10 repelling beads joined by 15 springs

Classical beads a to j move in three dimensions. Each of the springs ab, ac, ag, ai, bc, bd, de, di, dj, ef, ej, fg, fh, fi, gh has the energy r²/2, and each of the 45 pairs of beads adds 1/r, r being their distance. Springs can cross. Enclose the lowest energy E₀.

Bounds are rounded outwards (lower ones down, upper ones up), the best c down, and energies in other dimensions up. Gaps come from the printed bounds.

For any w > 0, 1/r ≥ m(w) − wr²/2 with m = (3/2)w^(1/3), and equality at w = 1/r³. Giving each pair a weight w leaves Σ m(w) plus a quadratic form in the positions, with the matrix Ω = L − L(w), where L is the springs' graph Laplacian and L(w) that of the weights. So Ω ⪰ 0 proves E₀ ≥ Σ m(w).

Equal weights. The degrees are 4, 3, 2, 4, 3, 4, 3, 2, 3, 2, and det(λ − L) = λ(λ³ − 9λ² + 23λ − 14)²(λ³ − 12λ² + 44λ − 50). Its lowest nonzero root, 0.88509, must cover the eigenvalue 10w of L(w), so w = 0.0885 (rounded down) and E₀ ≥ 30.08.

Paths. There are 15, 18, 12 pairs at graph distances D = 1, 2, 3. Try w = c/D³. By Cauchy–Schwarz a pair's r² is at most D times the sum of r² along a shortest path, so it loads each spring there by c/D², shared equally among such paths. The loads, divided by c, are
ag bd ef: 1 + 4/4 + (7/2)/9 = 2.3889
ai di fi: 1 + 3/4 + 2/9 = 1.9722
ab de fg: 1 + 2/4 + (5/2)/9 = 1.7778
ac dj fh: 1 + 2/4 + 2/9 = 1.7222
bc ej gh: 1 + 1/4 + 2/9 = 1.4722
Loads up to 1 keep Ω ⪰ 0, so c ≈ 0.4186. The unrounded c gives m ≈ 1.1221, 0.5610, 0.3740 and E₀ ≥ 31.41. Testing Ω directly allows c = 0.5598, for 34.61.

Free weights. E is convex in the Gram matrix of the beads, so its minimum in 9 dimensions is easy to find, and its unrounded distances give the best w, here rounded down.
pairs | D | r | w | m
ab de fg | 1 | 1.208 | 0.567 | 1.2415
ac dj fh | 1 | 1.215 | 0.557 | 1.2342
ag bd ef | 1 | 1.511 | 0.289 | 0.9917
ai di fi | 1 | 1.231 | 0.536 | 1.2185
bc ej gh | 1 | 1.118 | 0.716 | 1.3419
ad af df | 2 | 2.033 | 0.119 | 0.7378
ah cd fj | 2 | 2.585 | 0.0578 | 0.5800
be bg eg | 2 | 2.574 | 0.0586 | 0.5826
bi ei gi | 2 | 1.564 | 0.261 | 0.9586
bj cg eh | 2 | 2.680 | 0.0519 | 0.5595
ci hi ij | 2 | 2.237 | 0.0893 | 0.6705
ae bf dg | 3 | 2.656 | 0.0533 | 0.5645
aj cf dh | 3 | 3.209 | 0.0302 | 0.4671
bh ce gj | 3 | 3.532 | 0.0226 | 0.4241
ch cj hj | 3 | 3.779 | 0.0185 | 0.3967
Ω has the diagonal 1.672, 0.922, 0.438, 1.672, 0.922, 1.672, 0.922, 0.438, 0.341, 0.438, and exact elimination finds only the positive pivots 1.67, 0.810, 0.124, 0.608, 0.782, 0.811, 0.02, 0.002, 0.001. So E₀ ≥ 35.907. Weights of 14 digits (<0.01 s) give 35.922234, and with the best of 150 descents in 3D,
35.922234 ≤ E₀ ≤ 35.922235.

Relative to the upper bound, the gap is 16% with equal weights, 13% with paths, 3.7% with the best c and under 0.0001% with free weights. The relaxed optimum spans 3 dimensions (numerically), with Σx² = 12.5, 12.5, 0.211 along its principal axes. The best energies found in 1D (47.4756) and in 2D (35.9332) obey the same bound.